NH⁷⁺ at a bond length of 0.4: bounding the mean distance from the nucleus of charge 1 from both sides by a moment bootstrap

An electron moves around two fixed nuclei on the z axis: A, of charge 7, at z = −0.2, and B, of charge 1, at z = 0.2. Its distances are a from A and b from B. E is the ground-state energy. In atomic units, without the constant Coulomb energy between A and B,
  H = −∇²/2 + V, with V = −7/a − 1/b.
Take it as known from a trial state that E ≤ −26.9984. The trial state's other means are not bounds, however. The task is to bound the mean distance from the nucleus of charge 1 in the exact state, without a basis set.

The configurations are |a − b| ≤ 0.4 ≤ a + b. Let c = (a² + b² − 0.16)/(2ab), the cosine of the angle between the directions to A and B. The lowest state is unique and has no nodes, so it is a function of a and b. With Δ = ∇²,
  |∇a|² = 1, |∇b|² = 1, ∇a·∇b = c, Δa = 2/a, Δb = 2/b.
The quantity to bound is the mean of O = b. In the trial state, which comes from a large variational calculation, this mean is about 0.4416 (computed).

Let ψ be the lowest state, ⟨X⟩ the mean of X with weight |ψ|², and g = ∇ ln ψ. For any function f, ⟨f(H − E)⟩ = 0, which after integrating by parts reads
  ⟨f|g|²/2 + f(V − E) − Δf/4⟩ = 0.
For any vector field Y, integrating by parts gives
  ⟨Y·g + div Y/2⟩ = 0,
where div(h∇v) = ∇h·∇v + hΔv. Here Y and ∇f must stay bounded near the charges, have no jumps, and grow at most like a power, so that no boundary term is left. The bootstrap keeps a few of these identities, forgets that they come from a wave function, and allows any probability distribution of the configuration and of g that satisfies them. The bound is the most extreme mean of any allowed distribution. An identity that this distribution already satisfies can't improve it alone. One that it violates may not either, if other distributions tie with it. To prove a bound, add the identities with multipliers, so that f and Y become sums. Completing the square in g gives
  ⟨f(V − E) − Δf/4 + div Y/2 − |Y|²/(2f)⟩ ≤ 0, provided that f ≥ 0.
As f ≥ 0, this stays true with E raised to −26.9984. Call the function in these brackets U. Then if O + U ≥ C everywhere, ⟨O⟩ ≥ C, and if O − U ≤ C everywhere, ⟨O⟩ ≤ C. “Proved” means that this was verified rigorously for all configurations by Bernstein subdivision. Proved bounds are rounded outwards. Limits are for ε → 0⁺, and a vanishing probability can still add to a mean that is large there. The distributions are rounded, so they meet even the kept identities only to within about 3% of their terms.

Each round scans a list of 27 simple identities for single additions, taking each f with its matching Y. It also looks for groups, by adding all the identities up to some degree and, if they gain, dropping the least useful in turn. It sets aside additions that gain too little, are numerically doubtful, or would bring more than 6 new identities or 14 in all. Of the rest it keeps the one with the largest estimate of ln(old gap/new gap)/(n + 1), even if another has a better bound. Here n is the number of identities added, and the gap is to the trial state's mean of O. Any other additions shown are picked afterwards, and only if their bounds are worse and don't nearly tie. The tests on the distributions also come afterwards, and play no part in the choice.

First the lower bound. Start with (1), (2) and (3):
  (1) f = 1: ⟨|g|²⟩/2 − 7⟨1/a⟩ − ⟨1/b⟩ − E = 0.
  (2) Y = ∇a: ⟨∇a·g⟩ + ⟨1/a⟩ = 0.
  (3) Y = ∇b: ⟨∇b·g⟩ + ⟨1/b⟩ = 0.
With f = 0.0028 and Y = 0.02∇a + 0.01∇b, ⟨O⟩ ≥ 0.08 is proved.
The allowed distribution with the smallest ⟨O⟩ is about this one (computed), which no wave function has:
  probability 1 at a = 0.49, b = 0.09 (on the axis, on the side of B), with g = −7.14∇a − 3.57∇b
  probability 9.1ε at a = ε, b = 0.4 + ε (at A), with g = −7.14∇a − 3.57∇b

Round 1. Some of the candidate identities, tested on this distribution with E = −26.9984:
  (4) f = b²: ⟨b²|g|²⟩/2 − 3/2 − 7⟨b²/a⟩ − ⟨b⟩ − E⟨b²⟩ = 0.
    Here the left side is 0.5 − 1.5 − 10.3 − 0.09 + 0.2 ≈ −11.2.
  (5) Y = b²∇a: ⟨b²∇a·g⟩ + ⟨b²/a⟩ + ⟨bc⟩ = 0.
    Here the left side is −0.09 + 1.47 + 0.09 ≈ 1.47.
  (6) Y = b²∇b: ⟨b²∇b·g⟩ + 2⟨b⟩ = 0.
    Here the left side is −0.087 + 0.180 ≈ 0.093.
  (7) f = b: ⟨b|g|²⟩/2 − ⟨1/b⟩/2 − 1 − 7⟨b/a⟩ − E⟨b⟩ = 0.
    Here the left side is 5.2 − 5.6 − 1.0 − 26.8 + 2.4 ≈ −25.8.
  (8) Y = b∇a: ⟨b∇a·g⟩ + ⟨b/a⟩ + ⟨c⟩/2 = 0.
    Here the left side is −0.96 + 3.82 + 0.50 ≈ 3.36.
  (9) Y = a∇a: ⟨a∇a·g⟩ + 3/2 = 0.
    Here the left side is −5.25 + 1.50 ≈ −3.75.
  (10) f = a²b: ⟨a²b|g|²⟩/2 − ⟨a²/b⟩/2 − 3⟨b⟩/2 − ⟨a²⟩ − 7⟨ab⟩ − ⟨ac⟩ − E⟨a²b⟩ = 0.
    Here the left side is 1.24 − 1.33 − 0.14 − 0.24 − 0.31 − 0.49 + 0.58 ≈ −0.69.
  (11) Y = a²b∇a: ⟨a²b∇a·g⟩ + 2⟨ab⟩ + ⟨a²c⟩/2 = 0.
    Here the left side is −0.231 + 0.088 + 0.120 ≈ −0.023.
  (12) Y = a²b∇b: ⟨a²b∇b·g⟩ + 3⟨a²⟩/2 + ⟨abc⟩ = 0.
    Here the left side is −0.231 + 0.360 + 0.044 ≈ 0.173.
  (13) Y = b∇b: ⟨b∇b·g⟩ + 3/2 = 0.
    Here the left side is −0.96 + 1.50 ≈ 0.54.
Adding identities to those kept so far would give (computed):
  (4), (5) and (6): ⟨O⟩ ≥ 0.24
  (7), (8) and (9): ⟨O⟩ ≥ 0.39
  (10), (11) and (12): ⟨O⟩ ≥ 0.25
  (7), (8) and (13): ⟨O⟩ ≥ 0.32
Keep (7), (8) and (9). Leaving one of them out would give, for example (computed):
  (7) and (8) alone: ⟨O⟩ ≥ 0.29
  (7) and (9) alone: ⟨O⟩ ≥ 0.22
With f = 0.0284 + 0.0191b and Y = (0.134 − 0.06a + 0.3b)∇a + 0.0446∇b, ⟨O⟩ ≥ 0.39 is proved.
The allowed distribution with the smallest ⟨O⟩ is about this one (computed), which no wave function has:
  probability 0.605 at a = 0.114, b = 0.514 (on the axis, on the side of A), with g = −7.36∇a − 1.2∇b
  probability 0.35 at a = 0.352, b = 0.101 (on the side of B), with g = −4.72∇a − 1.47∇b
  probability 0.045 at a = 0.085, b = 0.315 (between A and B, on the side of A), with g = −6.49∇a − 1.3∇b
  probability 0.031ε at a = 1/ε, b = 1/ε + 0.4 (far away, on the axis, on the side of A), with g = −12.6∇a

Round 2. Some of the candidate identities, tested on this distribution with E = −26.9984:
  (13) as above.
    Here the left side is −2.97 + 1.50 ≈ −1.47.
  (14) f = a: ⟨a|g|²⟩/2 − ⟨1/a⟩/2 − 7 − ⟨a/b⟩ − E⟨a⟩ = 0.
    Here the left side is 6.23 − 3.42 − 7.00 − 1.37 + 6.13 ≈ 0.57.
  (15) Y = a∇b: ⟨a∇b·g⟩ + ⟨a/b⟩ + ⟨c⟩/2 = 0.
    Here the left side is −0.93 + 1.37 + 0.22 ≈ 0.66.
  (16) f = ab: ⟨ab|g|²⟩/2 − ⟨a/b⟩/2 − ⟨b/a⟩/2 − ⟨a⟩ − 7⟨b⟩ − ⟨c⟩/2 − E⟨ab⟩ = 0.
    Here the left side tends to +∞.
  (17) Y = ab∇a: ⟨ab∇a·g⟩ + 3⟨b⟩/2 + ⟨ac⟩/2 = 0.
    Here the left side tends to −∞.
  (18) Y = ab∇b: ⟨ab∇b·g⟩ + 3⟨a⟩/2 + ⟨bc⟩/2 = 0.
    Here the left side tends to −∞.
  (19) f = a²: ⟨a²|g|²⟩/2 − 3/2 − ⟨a²/b⟩ − 7⟨a⟩ − E⟨a²⟩ = 0.
    Here the left side tends to +∞.
  (20) Y = a²∇a: ⟨a²∇a·g⟩ + 2⟨a⟩ = 0.
    Here the left side tends to −∞.
  (21) Y = a²∇b: ⟨a²∇b·g⟩ + ⟨a²/b⟩ + ⟨ac⟩ = 0.
    Here the left side tends to −∞.
Adding identities to those kept so far would give (computed):
  (13): ⟨O⟩ ≥ 0.401
  (14) and (15): ⟨O⟩ ≥ 0.399
  (16), (17) and (18): ⟨O⟩ ≥ 0.410
  (19), (20) and (21): ⟨O⟩ ≥ 0.421
Keep (19), (20) and (21). Leaving one of them out would give, for example (computed):
  (19) and (20) alone: ⟨O⟩ ≥ 0.396
  (19) and (21) alone: ⟨O⟩ ≥ 0.419
With f = 0.06068 − 0.026b + 0.004a² and Y = (0.376 − 0.06b − 0.2a²)∇a + (0.0204 + 0.2a²)∇b, ⟨O⟩ ≥ 0.42 is proved.
The allowed distribution with the smallest ⟨O⟩ is about this one (computed), which no wave function has:
  probability 0.859 at a = 0.18, b = 0.396 (on the side of A), with g = −6.84∇a − 0.53∇b
  probability 0.099 at a = 0.27, b = 0.67 (on the axis, on the side of A), with g = −7.38∇a − 0.8∇b
  probability 0.034 at a = 0.475, b = 0.075 (on the axis, on the side of B), with g = −5.47∇a − 1.1∇b
  probability 0.008 at a = 1.1, b = 1.5 (on the axis, on the side of A), with g = −1.7∇a − 9.89∇b
  probability 1.9ε at a = ε, b = 0.4 + ε (at A), with g = −7∇a − 0.41∇b

Round 3. Some of the candidate identities, tested on this distribution with E = −26.9984:
  (10) as above.
    Here the left side is 1.42 − 0.09 − 0.63 − 0.05 − 0.65 − 0.08 + 0.84 ≈ 0.76.
  (11) as above.
    Here the left side is −0.288 + 0.187 + 0.015 ≈ −0.086.
  (12) as above.
    Here the left side is −0.233 + 0.079 + 0.045 ≈ −0.109.
  (14) as above.
    Here the left side is 5.59 − 3.56 − 7.00 − 0.65 + 5.57 ≈ −0.05.
  (15) as above.
    Here the left side is −0.725 + 0.652 + 0.159 ≈ 0.086.
Adding identities to those kept so far would give (computed):
  (10), (11) and (12): ⟨O⟩ ≥ 0.4351
  (14) and (15): ⟨O⟩ ≥ 0.4233
  (15): ⟨O⟩ ≥ 0.4226
Keep (10), (11) and (12). Leaving one of them out would give, for example (computed):
  (10) and (11) alone: ⟨O⟩ ≥ 0.4262
  (10) and (12) alone: ⟨O⟩ ≥ 0.4242
With f = 0.09188 − 0.0647b − 0.0226a² + 0.032a²b and Y = (0.57 − 0.05a − 0.27b − 0.4a² + 0.7a²b)∇a + (0.0073 + 0.32a² − 0.6a²b)∇b, ⟨O⟩ ≥ 0.4348 is proved.

Round 4. Adding identities to those kept so far would give (computed):
  (17): no gain (meaning under about 1% of what is left to gain)
  (13): no gain
  (15): ⟨O⟩ ≥ 0.4366
Keep (15). With f = 0.11965 − 0.0515b − 0.063a² + 0.057a²b and Y = (0.7734 − 0.0764a − 0.2b − 0.8a² + a²b)∇a + (0.01176 + 0.06a + 0.33a² − 0.6a²b)∇b, ⟨O⟩ ≥ 0.4363 is proved.

Now the upper bound. Start with (1), (2) and (3).
No bound is found with these alone, so the search first adds (4), (5) and (6).
With f = 0.0029 + 0.091b² and Y = (0.04 + 0.53b²)∇a + (0.003 + 0.07b²)∇b, ⟨O⟩ ≤ 0.4609 is proved.
The allowed distribution with the largest ⟨O⟩ is about this one (computed), which no wave function has:
  probability 0.63 at a = 0.177, b = 0.478 (on the side of A), with g = −6.8∇a − 0.8∇b
  probability 0.22 at a = 0.078, b = 0.323 (on the side of A), with g = −7.69∇a − 0.83∇b
  probability 0.15 at a = 0.185, b = 0.585 (on the axis, on the side of A), with g = −6.5∇a − 0.79∇b
  probability 0.42ε at a = 0.4 + ε, b = ε (at B), with g = −13.8∇a − ∇b

Round 1. Some of the candidate identities, tested on this distribution with E = −26.9984:
  (14) as above.
    Here the left side is 4.11 − 3.60 − 7.00 − 0.50 + 4.22 ≈ −2.77.
  (13) as above.
    Here the left side is −1.61 + 1.50 ≈ −0.11.
  (16) as above.
    Here the left side is 1.98 − 0.25 − 1.54 − 0.16 − 3.22 − 0.15 + 2.03 ≈ −1.31.
  (17) as above.
    Here the left side is −0.544 + 0.690 + 0.038 ≈ 0.184.
  (18) as above.
    Here the left side is −0.337 + 0.235 + 0.098 ≈ −0.004.
Adding identities to those kept so far would give (computed):
  (13) and (14): ⟨O⟩ ≤ 0.4504
  (16), (17) and (18): ⟨O⟩ ≤ 0.4523
Keep (13) and (14). Leaving one of them out would give, for example (computed):
  (14) alone: ⟨O⟩ ≤ 0.4547
  (13) alone: ⟨O⟩ ≤ 0.4570
With f = 0.0171 − 0.0023a + 0.0743b² and Y = (0.138 + 0.4b²)∇a + (0.0163 − 0.07b + 0.126b²)∇b, ⟨O⟩ ≤ 0.4507 is proved.
The allowed distribution with the largest ⟨O⟩ is left out, because once rounded it would make an addition that gains look useless.

Round 2. Adding identities to those kept so far would give (computed):
  (9), (15), (16) and (17): ⟨O⟩ ≤ 0.4467
  (9): ⟨O⟩ ≤ 0.4500
  (15): ⟨O⟩ ≤ 0.4500
Keep (9), (15), (16) and (17). Leaving one of them out would give, for example (computed):
  (9), (15) and (16) alone: ⟨O⟩ ≤ 0.4492
  (9), (15) and (17) alone: ⟨O⟩ ≤ 0.4491
With f = 0.022216 − 0.0445a + 0.0696ab + 0.0659b² and Y = (0.1594 − 0.3a + 0.5ab + 0.385b²)∇a + (0.00755 + 0.027a − 0.04b + 0.09b²)∇b, ⟨O⟩ ≤ 0.4469 is proved.
The allowed distribution with the largest ⟨O⟩ is about this one (computed), which no wave function has:
  probability 0.722 at a = 0.16, b = 0.385 (on the side of A), with g = −6.84∇a − 0.34∇b
  probability 0.19 at a = 0.29, b = 0.69 (on the axis, on the side of A), with g = −6.51∇a − 0.56∇b
  probability 0.048 at a = 0.026, b = 0.426 (on the axis, on the side of A), with g = −6.72∇a − 0.22∇b
  probability 0.023 at a = 1.07, b = 0.67 (on the axis, on the side of B), with g = −6.84∇a − 0.93∇b
  probability 0.017 at a = 0.52, b = 0.12 (on the axis, on the side of B), with g = −9.19∇a − 4.14∇b
  probability 0.38ε at a = 0.4 + ε, b = ε (at B), with g = −8.92∇a − 4.16∇b

Round 3. Some of the candidate identities, tested on this distribution with E = −26.9984:
  (8) as above.
    Here the left side is −3.13 + 2.99 + 0.18 ≈ 0.04.
  (18) as above.
    Here the left side is −0.464 + 0.308 + 0.100 ≈ −0.056.
  (21) as above.
    Here the left side is −0.400 + 0.210 + 0.103 ≈ −0.087.
  (7) as above.
    Here the left side is 11.0 − 1.4 − 1.0 − 21.0 + 12.1 ≈ −0.3.
Adding identities to those kept so far would give (computed):
  (8): ⟨O⟩ ≤ 0.4460
  (18): ⟨O⟩ ≤ 0.4451
  (21): ⟨O⟩ ≤ 0.4462
  (7) and (8): ⟨O⟩ ≤ 0.4458
Keep (18). With f = 0.040157 − 0.0767a + 0.164ab + 0.03222b² and Y = (0.2766 − 0.55a + 1.2ab + 0.22b²)∇a + (−0.0015 + 0.11a − 0.03b − 0.09ab + 0.053b²)∇b, ⟨O⟩ ≤ 0.4453 is proved.
One more round was tried, but did not end in a better proved bound.

Together, 0.4363 ≤ ⟨O⟩ ≤ 0.4453.